Testing the harmonic approximation for a cosh-type well on the line

(a) A particle on the line has H = −d²/dx² + V with V = 9 cosh²x − sech²x (ħ²/2m = 1). E₀ is its lowest energy. Let C be the estimate of E₀ from the harmonic approximation at the minimum of V. Prove or refute the claim E₀ ≥ C.
(b) As in (a), with V = 9 cosh²x − 10 sech²x.
(c) As in (a), with V = 9 cosh²x − 16 sech²x.

Bounds are rounded outwards (lower ones down, upper ones up), and in the proof C is rounded towards E₀. Gaps and percentages come from the rounded numbers as printed.

(a) The ground state has no node, so work among even states. Put y = sech²x ∈ (0, 1], so that y′ = −2y tanh x, tanh²x = 1 − y and V = 9/y − y.

V is least at x = 0, where V ≈ 8 + 10x², a 1-dimensional oscillator. So C = 8 + √10 < 11.163.

For real W(x), integrating ‖ψ′ + Wψ‖² by parts gives H = A†A + U, with A = d/dx + W and U = V + W′ − W². As A†A ≥ 0, E₀ ≥ inf U, and a number lies under U if the difference can be written with no negative term. With W = (a + by) tanh x, U = 9/y − a² + (a² − 2ab + a − 2b − 1)y + (2ab − b² + 3b)y² + b²y³, and inf U is largest near a = 4.94 and b = −1.69. For W = (5 − 7y/4) tanh x,
  W′ = 17y/2 − 21y²/4 and W² = 25 − 85y/2 + 329y²/16 − 49y³/16
  U = 9/y − 25 + 50y − 413y²/16 + 49y³/16
  y(U − 45/4) = 9 − 145y/4 + 50y² − 413y³/16 + 49y⁴/16 = (1 − y)[(y − 2/3)²(143/12 − 49y/16) + (27/4)(y − 20/27)²] ≥ 0
so E₀ ≥ 45/4 = 11.25. That exceeds C, so the claim is true here.

Upper bound. The mean energy of any trial state is at least E₀. The state ψ = (sech x)^a has ⟨yⁿ⁺¹⟩/⟨yⁿ⟩ = 2(a + n)/(2a + 2n + 1), and kinetic energy a²/(2a + 1). So ⟨H⟩ = a²/(2a + 1) + 9(2a − 1)/(2(a − 1)) − 2a/(2a + 1), which has a minimum near a = 4.09, and a = 4 gives E₀ ≤ 16/9 + 21/2 − 8/9 = 205/18 < 11.389.

So 11.250 ≤ E₀ ≤ 11.389, a gap of 4.1% of the zero-point energy (3.35). Numerically (uncertified) E₀ ≈ 11.3472. On the same scale the lower bound misses it by 2.9%, and the upper by 1.2%. C ≈ 11.1623 lies below the numerical E₀ by 5.5% of that scale.

(b) Put y = sech²x ∈ (0, 1], so that y′ = −2y tanh x, tanh²x = 1 − y and V = 9/y − 10y.

V is least at x = 0, where V ≈ −1 + 19x², a 1-dimensional oscillator. So C = −1 + √19 > 3.358.

The state ψ = (sech x)^a has ⟨yⁿ⁺¹⟩/⟨yⁿ⟩ = 2(a + n)/(2a + 2n + 1), and kinetic energy a²/(2a + 1). So ⟨H⟩ = a²/(2a + 1) + 9(2a − 1)/(2(a − 1)) − 20a/(2a + 1), which has a minimum near a = 4.77, and a = 5 gives E₀ ≤ 25/11 + 81/8 − 100/11 = 291/88 < 3.307. That is less than C, so the claim is false.

A valid lower bound. With W = (a + by) tanh x, U = 9/y − a² + (a² − 2ab + a − 2b − 10)y + (2ab − b² + 3b)y² + b²y³, and inf U is largest near a = 5.54 and b = −1.31. For W = (221/40 − 13y/10) tanh x,
  W′ = 65y/8 − 39y²/10 and W² = 48841/1600 − 2873y/64 + 3211y²/200 − 169y³/100
  U = 9/y − 48841/1600 + 2753y/64 − 3991y²/200 + 169y³/100
  y(U − 161/50) = 9 − 53993y/1600 + 2753y²/64 − 3991y³/200 + 169y⁴/100 = (y − 3/4)²[(1 − y)(1573/100 − 169y/100) + 1847/33600] + (5041/33600)(y − 255/284)² ≥ 0
so E₀ ≥ 161/50 = 3.22.

So 3.220 ≤ E₀ ≤ 3.307, a gap of 2.0% of the zero-point energy (4.28). Numerically (uncertified) E₀ ≈ 3.2840. On the same scale the lower bound misses it by 1.5%, and the upper by 0.54%. C ≈ 3.3589 lies above the numerical E₀ by 1.8% of that scale.

(c) Put y = sech²x ∈ (0, 1], so that y′ = −2y tanh x, tanh²x = 1 − y and V = 9/y − 16y.

V is least at x = 0, where V ≈ −7 + 25x², a 1-dimensional oscillator. So C = −7 + 5 = −2.

The state ψ = (sech x)^a has ⟨yⁿ⁺¹⟩/⟨yⁿ⟩ = 2(a + n)/(2a + 2n + 1), and kinetic energy a²/(2a + 1). So ⟨H⟩ = a²/(2a + 1) + 9(2a − 1)/(2(a − 1)) − 32a/(2a + 1), which has a minimum near a = 5.22, and a = 5 gives E₀ ≤ 25/11 + 81/8 − 160/11 = −189/88 < −2.147. That is less than C, so the claim is false.

A valid lower bound. With W = (a + by) tanh x, U = 9/y − a² + (a² − 2ab + a − 2b − 16)y + (2ab − b² + 3b)y² + b²y³, and inf U is largest near a = 5.94 and b = −1.15. For W = (119/20 − 29y/25) tanh x,
  W′ = 827y/100 − 87y²/25 and W² = 14161/400 − 98413y/2000 + 18937y²/1250 − 841y³/625
  U = 9/y − 14161/400 + 82953y/2000 − 23287y²/1250 + 841y³/625
  y(U + 221/100) = 9 − 13277y/400 + 82953y²/2000 − 23287y³/1250 + 841y⁴/625 = (1 − y)[(y − 3/4)²(122887/15000 − 841y/625) + (106097/15000)(y − 249/316)²] ≥ 0
so E₀ ≥ −221/100 = −2.21.

So −2.210 ≤ E₀ ≤ −2.147, a gap of 1.3% of the zero-point energy (4.84). Numerically (uncertified) E₀ ≈ −2.1636. On the same scale the lower bound misses it by 0.96%, and the upper by 0.34%. C = −2 lies above the numerical E₀ by 3.4% of that scale.